Free energy of a spin-3/2 Heisenberg cluster on an open chain of 4

Quantum spins a, b, c, d of size 3/2 have H = ΣJ S·S′ = a·b + c·d + 2 b·c. With ħ and Boltzmann's constant 1, bound F = −T ln Z at T = 4.

Bounds are rounded outwards (lower ones down, upper ones up), and the gaps between them come from the printed numbers.

There are 4⁴ = 256 states. With X = S(S + 1) = 15/4, the means mₙ of Hⁿ over them are m₁ = 0, m₂ = ΣJ²XX′/3 = (2×(15/4)² + 4×(15/4)²)/3 = 225/8 and, with no triangles, m₃ = −ΣJ³XX′/6 = −(2×(15/4)² + 8×(15/4)²)/6 = −375/16. Exact integer traces give the next ones as 13695/8, −33825/8, 557085/4, −19879125/32.

Adding angular momenta, a·b ≥ −15/4, 2 b·c ≥ −15/2 and c·d ≥ −15/4, so H ≥ −15. Parallel spins give the ceiling 9.

Z/256 is the mean over the spectrum of φ(x) = exp(−(1/4)x), whose derivatives alternate in sign. A Gauss, Radau or Lobatto rule replaces the spectrum by a few weighted nodes with the same first K moments. It fixes none, one or both of those two ends as nodes, and the others are the roots of an orthogonal polynomial. By Hermite's remainder it overestimates Z if it has a node at −15, and otherwise underestimates it.
K = 2: Radau gives (1/9) φ(−15) + (8/9) φ(15/8) ≈ 4.725 + 0.556, so F ≥ −28.838.
   Radau gives (72/97) φ(−25/8) + (25/97) φ(9) ≈ 1.62126 + 0.02716, so F ≤ −24.179.
K = 3: Lobatto gives (483/9952) φ(−15) + 0.75632 φ(−155/114) + 0.19515 φ(9) ≈ 2.064 + 1.062 + 0.021, so F ≥ −26.767.
   Gauss, from the roots of 24x² + 20x − 675, gives 0.460837 φ((−5 − 5√163)/12) + 0.539163 φ((−5 + 5√163)/12) ≈ 1.93357 + 0.15827, so F ≤ −25.132.
K = 4: Radau, from the roots of 5900x² − 10466x − 137095, gives 0.02141 φ(−15) + 0.5451 φ(−4.014) + 0.4335 φ(5.788) ≈ 0.910 + 1.487 + 0.102, so F ≥ −25.845.
   Radau, from the roots of 9660x² + 54198x − 127475, gives 0.2936 φ(−7.395) + 0.5802 φ(1.784) + 0.1262 φ(9) ≈ 1.8649 + 0.3714 + 0.0133, so F ≤ −25.423.
K = 5: Lobatto, from the roots of 246611x² + 751624x − 4113621, gives 0.010434 φ(−15) + 0.3790 φ(−5.883) + 0.50433 φ(2.8353) + 0.10624 φ(9) ≈ 0.4437 + 1.6496 + 0.2482 + 0.0112, so F ≥ −25.603.
   Gauss, from the roots of x³ + 2.3769x² − 58.886x − 43.413, gives 0.1875 φ(−8.622) + 0.5260 φ(−0.7226) + 0.2865 φ(6.968) ≈ 1.619 + 0.630 + 0.050, so F ≤ −25.510.
K = 6: Radau, from the roots of x³ − 0.63305x² − 53.547x + 26.528, gives 0.005475 φ(−15) + 0.26335 φ(−7.2534) + 0.4948 φ(0.4948) + 0.2364 φ(7.392) ≈ 0.233 + 1.615 + 0.437 + 0.037, so F ≥ −25.551.
   Radau, from the roots of x³ + 8.04007x² − 27.1125x − 118.145, gives 0.11928 φ(−9.5828) + 0.42938 φ(−2.8236) + 0.3683 φ(4.366) + 0.08304 φ(9) ≈ 1.3092 + 0.8698 + 0.1236 + 0.0088, so F ≤ −25.532.

Twenty traces took 0.01 s. Gaps are relative to −T ln 256 − F, which is 3.36 at the last row's midpoint.
K | F ≥ | F ≤ | gap
6 | −25.551 | −25.532 | 0.57%
7 | −25.5390 | −25.5360 | 0.089%
8 | −25.53731 | −25.53685 | 0.014%
9 | −25.536998 | −25.536945 | 0.0016%
10 | −25.5369661 | −25.5369594 | 0.00020%
11 | −25.53696143 | −25.53696080 | 1.9×10⁻⁵%
For the lower bound at K = 6, the floor −12.01 from a certified diagonalization gives −25.543.

Lieb's coherent-state bounds put Z/256 between those of classical spins of lengths S and S + 1. On this tree they are products of sinh(u)/u over bonds, where u is |J|/T times the two lengths. The shorter spins have u = 9/16 (×2), 9/8 and the longer ones 25/16 (×2), 25/8, so −30.37 ≤ F ≤ −23.40.

The susceptibility has χT = tr M²e^(−H/T)/Z, with M = ΣSᶻ. The same rules bound that trace, on the spectrum weighted by M², and it is divided by the opposite bound on Z. The mean of M² over all states is ΣX/3 = 5, that of M²H is (2/9)ΣJXX′ = 25/2, and higher powers of H give 325/2, 5725/8, 9625, 46215. With K = 12:
T | F ≥ | F ≤ | χT ≥ | χT ≤
16 | −89.611 | −89.610 | 4.269 | 4.270
8 | −46.126 | −46.125 | 3.660 | 3.661
4 | −25.537 | −25.536 | 2.805 | 2.806
2 | −16.756 | −16.755 | 1.905 | 1.906
1 | −13.59 | −13.56 | 1.09 | 1.16